A spin-5 Bose gas with collision energies 0, 0, 1, 1, 2, 4: bounds for all particle numbers

N bosons of spin f = 5 share one spatial mode, so each has 11 states. With n_F the number of pairs of total spin F = 0, 2, 4, 6, 8, 10,
H = n₄ + n₆ + 2 n₈ + 4 n₁₀.
Bound the ground-state energy E_N for every N, and the energy per pair e = lim 2E_N/N².

Bounds are rounded outwards (lower ones down, upper ones up), and the certificate's constant and x_F terms down. Gaps and percentages come from the printed numbers.

The energy per pair is linear in the fractions x_F of pairs with each F, and any condensate bounds it from above. In one Zeeman state the x_F are squared Clebsch–Gordan coefficients, and the energies are about 4 for |5⟩, 3.053 for |4⟩, 2.507 for |3⟩, 2.319 for |2⟩, 2.061 for |1⟩ and 2.004 for |0⟩. The lowest has x = (1/11, 50/429, 18/143, 80/561, 490/2717, 15876/46189). Among all superpositions of two Zeeman states, the following have the two lowest interior minima. The state √p |4⟩ + √(1 − p) |−3⟩ has at most (58/19) p² + (4048/1615) (1 − p)² + 1.74493 p(1 − p), which is at most 1.8065 at p = 0.428. The state √p |3⟩ + √(1 − p) |−1⟩ has at most (4048/1615) p² + 2.06093 (1 − p)² + 3.12449 p(1 − p), which is at most 1.8886 at p = 0.346. Varying all 11 amplitudes gives e ≤ 1.7988, with x ≈ (0.002, 0.173, 0.002, 0.292, 0.310, 0.221).

For k = 1, …, 10, the rank-k multipole's square, N + 2 Σ R_k(F) n_F with the 6j symbol R_k(F) = 11{5 5 F; 5 5 k}, isn't negative. So G_k = Σ R_k(F) x_F ≥ −1/(N − 1), which tends to 0. Minimizing over the x_F under such conditions bounds e from below. Start from e ≥ 0 at x₀ = 1, and each time impose the violated one that gains most. Only the closest runners-up are named, and bounds come from the unrounded minima.
1. G₁ = (−30 x₀ − 27 x₂ − 20 x₄ − 9 x₆ + 6 x₈ + 25 x₁₀)/30 is −1 there. Imposing G₁ ≥ 0 gives e ≥ 1.6000, at x₆ = 2/5 and x₈ = 3/5. In its place, G₃ (which was −1.0) would give 0.5432, G₅ (which was −1.0) would give no gain and G₇ (which was −1.0) would give no gain.
2. G₂ = (390 x₀ + 277 x₂ + 60 x₄ − 149 x₆ − 174 x₈ + 225 x₁₀)/390 is −0.421 there. Imposing G₂ ≥ 0 gives e ≥ 1.7548, at x₂ = 75/286, x₈ = 125/209 and x₁₀ = 69/494. In its place, G₃ (which was −0.051) would give 1.6238.
3. G₃ = (−2730 x₀ − 1232 x₂ + 805 x₄ + 1036 x₆ − 924 x₈ + 900 x₁₀)/2730 is −25/91 there. Imposing G₃ ≥ 0 gives e ≥ 1.7963, at x₂ ≈ 0.175, x₆ ≈ 0.294, x₈ ≈ 0.311 and x₁₀ ≈ 0.220. In its place, G₈ (which was −0.088) would give 1.7600.
All 10 now hold. As Σ x_F = 1,
x₄ + x₆ + 2 x₈ + 4 x₁₀ ≥ 1.79633 + 2.2742 G₁ + 0.44849 G₂ + 0.15091 G₃ + 0.18029 x₀ + 0.6063 x₄,
so for every N, 1.79633 N(N − 1) − 2.8736 N ≤ 2E_N ≤ 1.7988 N(N − 1). This certificate is rounded.

Unrounded, the best condensate has, for k ≤ 8, G₁ ≈ 0, G₂ ≈ 0.0019, G₃ ≈ 0, G₄ ≈ 0.15, G₅ ≈ 0.057, G₆ ≈ 0.020, G₇ ≈ 0.24, G₈ ≈ 0.042. With its energy rounded up to 1.7988, the excess of 0.00247 over 1.79633 comes from the certificate's terms (multiplier times value in the unrounded state), led by 0.6063·0.00219 for x₄ (54%), 0.44849·0.00186 for G₂ (34%) and 0.18029·0.00158 for x₀ (12%).

Any q of the bosons have at least the q-particle ground energy, so that energy per pair also bounds e. It can be taken for the plain H, or after subtracting the best multiples of the G_k.
q | levels | e ≥, plain | e ≥, with G_k | gap | time
2 | 6 | 0.0000 | 1.7963 | 0.78% | 1 ms
3 | 18 | 0.7950 | 1.7963 | 0.78% | 0.1 s
4 | 55 | 1.0465 | 1.7963 | 0.78% | 0.3 s
6 | 338 | 1.2975 | 1.7963 | 0.78% | 0.5 s
Gaps are shares of 70/33 − 1.7988, the gain over the mean pair energy. So 1.7963 ≤ e ≤ 1.7988. With the energy capped at that upper bound, the linear program proves that the optimal condensate has x₀ ≤ 0.014 and a spin per boson, √(30 G₁), of at most 0.19.

At finite N, the bounds on E_N are:
N | ≥ (same certificate) | ≥ (linear program at this N) | ≤ (diagonalization) | ≤ (condensate)
5 | 10.7 | 11.2 | 12.2 | 18.0
6 | 18.3 | 18.5 | 19.5 | 27.0
8 | 38.8 | 38.8 | 40.9 | 50.4
9 | 51.7 | 51.7 | 54.2 | 64.8
12 | 101.3 | 101.3 | 104.1 | 118.8